A ground-state mean from energy bounds: the transverse-field Ising model on an infinite decorated chain of three sites per cell

Each site has a spin ½ with Pauli matrices X, Y, Z, and a string is a product of these. H is the sum of h over all shifts of the site numbers by multiples of 3. Its ground-state energy is e₀ for each copy of h. Enclose ⟨O⟩ in any ground state that those shifts leave unchanged, for
  (a) h = −2Z₁Z₂ − 2Z₁Z₃ − Z₂Z₄ − Z₂Z₅ − Z₃Z₄ − 2X₁ − X₂ − X₃
    O = Z₁Z₂ + Z₁Z₃ + Z₂Z₄ + Z₂Z₅ + Z₃Z₄
  (b) h = −3Z₁Z₂ − Z₁Z₃ − 3Z₂Z₄ − 2Z₂Z₅ − 2Z₃Z₄ − 2X₁ − 2X₂ − 5X₃
    O = X₁ + X₂ + X₃
  (c) h = −Z₁Z₂ − Z₁Z₃ − Z₂Z₄ − Z₂Z₅ − Z₃Z₄ − X₁ − X₂ − X₃
    O = X₁ + X₂ + X₃

Bounds are rounded outwards (lower ones down, upper ones up). Percentages come from the rounded numbers as printed.

(a) For an upper bound, take these blocks side by side (unnormalized, with Z = 1 on ↑), repeated every three sites:
  6|↑⟩ + |↓⟩ on site 1, with ⟨X₁⟩ = 12/37, ⟨Z₁⟩ = 35/37
  7|↑⟩ + |↓⟩ on site 2, with ⟨X₂⟩ = 7/25, ⟨Z₂⟩ = 24/25
  6|↑⟩ + |↓⟩ on site 3, with ⟨X₃⟩ = 12/37, ⟨Z₃⟩ = 35/37
A term's mean is the product of its parts' means in the blocks. This gives ⟨h⟩ = −2·(35/37)·(24/25) − 2·(35/37)·(35/37) − (24/25)·(35/37) − (24/25)·(24/25) − (35/37)·(35/37) − 2·(12/37) − 7/25 − 12/37 ≤ −7.5833.

From here on, consider only states that H's shifts leave unchanged, so that a string and its shifts have the same mean. If K = h + λO has ⟨K⟩ ≥ L in every such state, then in a ground state λ⟨O⟩ is at least L minus the trial energy.

For λ = 1/2, K = −(3/2)Z₁Z₂ − (3/2)Z₁Z₃ − (1/2)Z₂Z₄ − (1/2)Z₂Z₅ − (1/2)Z₃Z₄ − 2X₁ − X₂ − X₃. On any set of mutually anticommuting strings P, Σ⟨P⟩² ≤ 1, because the operator Σ⟨P⟩P has the mean Σ⟨P⟩² and squares to that same number. These inequalities can be added with weights. The weighted sets
  8 × {Z₁Z₂, X₁}
  1 × {Z₁Z₂, X₂}
  5 × {Z₁Z₃, X₁}
  4 × {Z₁Z₃, X₃}
  3 × {Z₂Z₄, X₂}
  3 × {Z₃Z₄, X₃}
  3 × {Z₂Z₅, X₂}
add up to 9⟨Z₁Z₂⟩² + 9⟨Z₁Z₃⟩² + 3⟨Z₂Z₄⟩² + 3⟨Z₂Z₅⟩² + 3⟨Z₃Z₄⟩² + 13⟨X₁⟩² + 7⟨X₂⟩² + 7⟨X₃⟩² ≤ 27. By Cauchy–Schwarz, with each squared coupling divided by its coefficient in that sum,
  ⟨K⟩² ≤ 27·((9/4)/9 + (9/4)/9 + (1/4)/3 + (1/4)/3 + (1/4)/3 + 4/13 + 1/7 + 1/7) = 13203/364,
so ⟨O⟩ ≥ (−√(13203/364) + 7.5833)/(1/2) ≥ 3.121.

For λ = −4, K = −6Z₁Z₂ − 6Z₁Z₃ − 5Z₂Z₄ − 5Z₂Z₅ − 5Z₃Z₄ − 2X₁ − X₂ − X₃. The weighted sets
  5 × {Z₁Z₂, X₁}
  4 × {Z₁Z₃, X₁}
  1 × {Z₁Z₃, X₃}
  1 × {Z₂Z₄, X₂}
  3 × {Z₂Z₄, X₄}
  4 × {Z₃Z₄, X₃}
  4 × {Z₂Z₅, X₂}
add up to 5⟨Z₁Z₂⟩² + 5⟨Z₁Z₃⟩² + 4⟨Z₂Z₄⟩² + 4⟨Z₂Z₅⟩² + 4⟨Z₃Z₄⟩² + 12⟨X₁⟩² + 5⟨X₂⟩² + 5⟨X₃⟩² ≤ 22. By Cauchy–Schwarz,
  ⟨K⟩² ≤ 22·(36/5 + 36/5 + 25/4 + 25/4 + 25/4 + 4/12 + 1/5 + 1/5) = 22363/30,
so ⟨O⟩ ≤ (√(22363/30) − 7.5833)/4 ≤ 4.930.

Hence 3.121 ≤ ⟨O⟩ ≤ 4.930, which is 18% of [−5, 5]. Numerically (uncertified, on a ring of 12 sites) ⟨O⟩ ≈ 4.573.

(b) For an upper bound, take these blocks side by side, repeated every three sites:
  7|↑↑⟩ + |↑↓⟩ + |↓↑⟩ on sites 2 and 4, with ⟨X₂⟩ = ⟨X₄⟩ = 14/51, ⟨Z₂⟩ = ⟨Z₄⟩ = 49/51, ⟨Z₂Z₄⟩ = 47/51
  5|↑⟩ + 3|↓⟩ on site 3, with ⟨X₃⟩ = 15/17, ⟨Z₃⟩ = 8/17
This gives ⟨h⟩ = −3·(49/51)·(49/51) − (49/51)·(8/17) − 3·(47/51) − 2·(49/51)·(49/51) − 2·(8/17)·(49/51) − 2·(14/51) − 2·(14/51) − 5·(15/17) ≤ −14.2464.

For λ = 3/2, K = −3Z₁Z₂ − Z₁Z₃ − 3Z₂Z₄ − 2Z₂Z₅ − 2Z₃Z₄ − (1/2)X₁ − (1/2)X₂ − (7/2)X₃. The weighted sets
  6 × {Z₁Z₂, X₁}
  3 × {Z₁Z₃, X₃}
  4 × {Z₂Z₄, X₂}
  2 × {Z₂Z₄, X₄}
  6 × {Z₃Z₄, X₃}
  4 × {Z₂Z₅, X₂}
add up to 6⟨Z₁Z₂⟩² + 3⟨Z₁Z₃⟩² + 6⟨Z₂Z₄⟩² + 4⟨Z₂Z₅⟩² + 6⟨Z₃Z₄⟩² + 8⟨X₁⟩² + 8⟨X₂⟩² + 9⟨X₃⟩² ≤ 25. By Cauchy–Schwarz,
  ⟨K⟩² ≤ 25·(9/6 + 1/3 + 9/6 + 4/4 + 4/6 + (1/4)/8 + (1/4)/8 + (49/4)/9) = 23125/144,
so ⟨O⟩ ≥ (−√(23125/144) + 14.2464)/(3/2) ≥ 1.049.

For λ = −2, K = −3Z₁Z₂ − Z₁Z₃ − 3Z₂Z₄ − 2Z₂Z₅ − 2Z₃Z₄ − 4X₁ − 4X₂ − 7X₃. The weighted sets
  3 × {Z₁Z₂, X₁}
  2 × {Z₁Z₃, X₃}
  2 × {Z₂Z₄, X₂}
  1 × {Z₂Z₄, X₄}
  3 × {Z₃Z₄, X₃}
  2 × {Z₂Z₅, X₂}
add up to 3⟨Z₁Z₂⟩² + 2⟨Z₁Z₃⟩² + 3⟨Z₂Z₄⟩² + 2⟨Z₂Z₅⟩² + 3⟨Z₃Z₄⟩² + 4⟨X₁⟩² + 4⟨X₂⟩² + 5⟨X₃⟩² ≤ 13. By Cauchy–Schwarz,
  ⟨K⟩² ≤ 13·(9/3 + 1/2 + 9/3 + 4/2 + 4/3 + 16/4 + 16/4 + 49/5) = 10777/30,
so ⟨O⟩ ≤ (√(10777/30) − 14.2464)/2 ≤ 2.354.

Hence 1.049 ≤ ⟨O⟩ ≤ 2.354, which is 22% of [−3, 3]. Numerically ⟨O⟩ ≈ 1.348.

(c) For an upper bound, take these blocks side by side, repeated every three sites:
  7|↑⟩ + |↓⟩ on site 1, with ⟨X₁⟩ = 7/25, ⟨Z₁⟩ = 24/25
  7|↑⟩ + |↓⟩ on site 2, with ⟨X₂⟩ = 7/25, ⟨Z₂⟩ = 24/25
  4|↑⟩ + |↓⟩ on site 3, with ⟨X₃⟩ = 8/17, ⟨Z₃⟩ = 15/17
This gives ⟨h⟩ = −(24/25)·(24/25) − (24/25)·(15/17) − (24/25)·(24/25) − (24/25)·(24/25) − (15/17)·(24/25) − 7/25 − 7/25 − 8/17 ≤ −5.4895.

For λ = 1/2, K = −Z₁Z₂ − Z₁Z₃ − Z₂Z₄ − Z₂Z₅ − Z₃Z₄ − (1/2)X₁ − (1/2)X₂ − (1/2)X₃. The weighted sets
  3 × {Z₁Z₂, X₁}
  1 × {Z₁Z₃, X₁}
  2 × {Z₁Z₃, X₃}
  2 × {Z₂Z₄, X₂}
  1 × {Z₂Z₄, X₄}
  3 × {Z₃Z₄, X₃}
  3 × {Z₂Z₅, X₂}
add up to 3⟨Z₁Z₂⟩² + 3⟨Z₁Z₃⟩² + 3⟨Z₂Z₄⟩² + 3⟨Z₂Z₅⟩² + 3⟨Z₃Z₄⟩² + 5⟨X₁⟩² + 5⟨X₂⟩² + 5⟨X₃⟩² ≤ 15. By Cauchy–Schwarz,
  ⟨K⟩² ≤ 15·(1/3 + 1/3 + 1/3 + 1/3 + 1/3 + (1/4)/5 + (1/4)/5 + (1/4)/5) = 109/4,
so ⟨O⟩ ≥ (−√(109/4) + 5.4895)/(1/2) ≥ 0.538.

For λ = −1, K = −Z₁Z₂ − Z₁Z₃ − Z₂Z₄ − Z₂Z₅ − Z₃Z₄ − 2X₁ − 2X₂ − 2X₃. The weighted sets
  3 × {Z₁Z₂, X₁}
  1 × {Z₁Z₃, X₁}
  2 × {Z₁Z₃, X₃}
  2 × {Z₂Z₄, X₂}
  1 × {Z₂Z₄, X₄}
  3 × {Z₃Z₄, X₃}
  3 × {Z₂Z₅, X₂}
add up to 3⟨Z₁Z₂⟩² + 3⟨Z₁Z₃⟩² + 3⟨Z₂Z₄⟩² + 3⟨Z₂Z₅⟩² + 3⟨Z₃Z₄⟩² + 5⟨X₁⟩² + 5⟨X₂⟩² + 5⟨X₃⟩² ≤ 15. By Cauchy–Schwarz,
  ⟨K⟩² ≤ 15·(1/3 + 1/3 + 1/3 + 1/3 + 1/3 + 4/5 + 4/5 + 4/5) = 61,
so ⟨O⟩ ≤ (√61 − 5.4895) ≤ 2.321.

Hence 0.538 ≤ ⟨O⟩ ≤ 2.321, which is 30% of [−3, 3]. Numerically ⟨O⟩ ≈ 0.989.